Stark shift of 2-methyl-1,3,4-thiadiazole at 5 kV/cm

Treat 2-methyl-1,3,4-thiadiazole (SMILES Cc1nncs1) as a rigid rotor with principal axes a, b and c, ignoring nuclear spin. Its calculated dipole (B3LYP/def2-SVPD) is 1.13 D along the a axis and 3.15 D along the b axis. With no angular momentum about the field, a state is a function of the field's direction n = (x, y, z) in the frame (a, b, c). In GHz, with its rounded rotational constants, a coupling of 0.5034 per D·kV/cm and L = −i n×∇ on the unit sphere,

H = 5.35 L_x² + 3.29 L_y² + 2.07 L_z² − 2.84x − 7.93y.

Bound its lowest eigenvalue E, and how well 5 kV/cm orients the dipole. All claims are about this model, not about experiment.

Bounds, including derived ones and any figure marked "at least", are rounded outwards (lower ones down, upper ones up), and the field term's minimum is rounded down. Gaps and percentages come from the printed bounds.

The field term alone gives E ≥ −8.42322. To use the kinetic energy, take Barta's bound E ≥ min Hψ/ψ with ψ = exp(k·n). The linear part of this local energy is (5.36k_x − 2.84)x + (7.42k_y − 7.93)y, when k_z = 0, and the rest is −5.35(n×k)_x² − 3.29(n×k)_y² − 2.07(n×k)_z². Cancelling the linear part, with k ≈ (0.53, 1.07, 0), proves E ≥ −7.04. The better choice k = (0.3, 0.66, 0) has

Hψ/ψ ≈ −1.232x − 3.033y − 0.902x² + 0.82xy − 0.186y² − 2.627z².

Add 2.627(x² + y² + z² − 1), which is zero, and complete the squares:

1.725(x + 0.2376y − 0.357)² + 2.343(y − 0.5847)² + 0.00044z² − 3.648.

Done in exact fractions, this gives E ≥ −3.65.

From above, k = (0.4, 0.87, 0) has |⟨n⟩| = coth 2|k| − 1/(2|k|) = 0.522207, with |k| = 0.957549, and energy (0.522207/0.957549)(2.68·0.4² + 3.71·0.87² − 2.84·0.4 − 7.93·0.87). Hence E ≤ −2.616.

For a convergent ladder, keep the spherical harmonics up to J, and within the rest replace the field term by its minimum, about −8.42322. That lowers H and leaves only shell J + 1 coupled; higher shells lie above 2.07(J + 2)(J + 3) − 8.42322. At J = 0 the coupled levels solve E = −2.84²/[3(−3.063 − E)] − 7.93²/[3(−1.003 − E)], the rest of shell 1 lies at 0.217, and the bound is the least of all these.

J | lower | Ritz (upper) | gap/|E| | time
0 | −5.7 | 0 | 215% | 4 ms
1 | −2.77 | −2.46 | 12% | 4 ms
2 | −2.6490 | −2.6437 | 0.20% | 6 ms
3 | −2.647751 | −2.647711 | 0.0015% | 6 ms
4 | −2.6477446 | −2.6477443 | 1.1×10⁻⁵% | 7 ms

So the exponentials miss E by 38% from below and 1.2% from above, and the ladder passes them at J = 1 and J = 2. Second-order perturbation theory, −(2.84²/5.36 + 7.93²/7.42)/3 = −3.327, is too low by at least 0.67. Harmonic libration about the field, with quanta 5.905 and 9.283, gives half their sum less 8.42322, or −0.829, too high by at least 1.8. Taken alone, the dipole along a gives [−0.47169, −0.47168] and the dipole along b gives [−2.3267, −2.3266]; their sum is too low by at least 0.15.

E is concave in the field, and its slope against the relative field is −√(2.84² + 7.93²)⟨cos⟩, for the angle between dipole and field. At 4.95 and 5.05 kV/cm it is at least −2.60353 and −2.69218, against at most −2.64774 midway. So (−2.60353 + 2.64774)/0.01 ≤ √(2.84² + 7.93²)⟨cos⟩ ≤ (−2.64774 + 2.69218)/0.01, and for 2-methyl-1,3,4-thiadiazole ⟨cos⟩ lies in [0.5248, 0.5276]. The last Ritz state has ⟨n⟩ = (0.221, 0.48, 0), uncertified, for a dipole along (0.337, 0.941, 0). The next eigenvalue of this H, 5.36 above E without a field, lies in [4.319212, 4.319217] by the last row's matrices, which is 6.96695 to 6.96697 above it.

Gaps and ratios use the printed bounds unless stated. Intermediate decimals and uncertified values are each rounded from full precision. The comparisons with E use the table's best bounds, which are tighter than the worked exponentials'.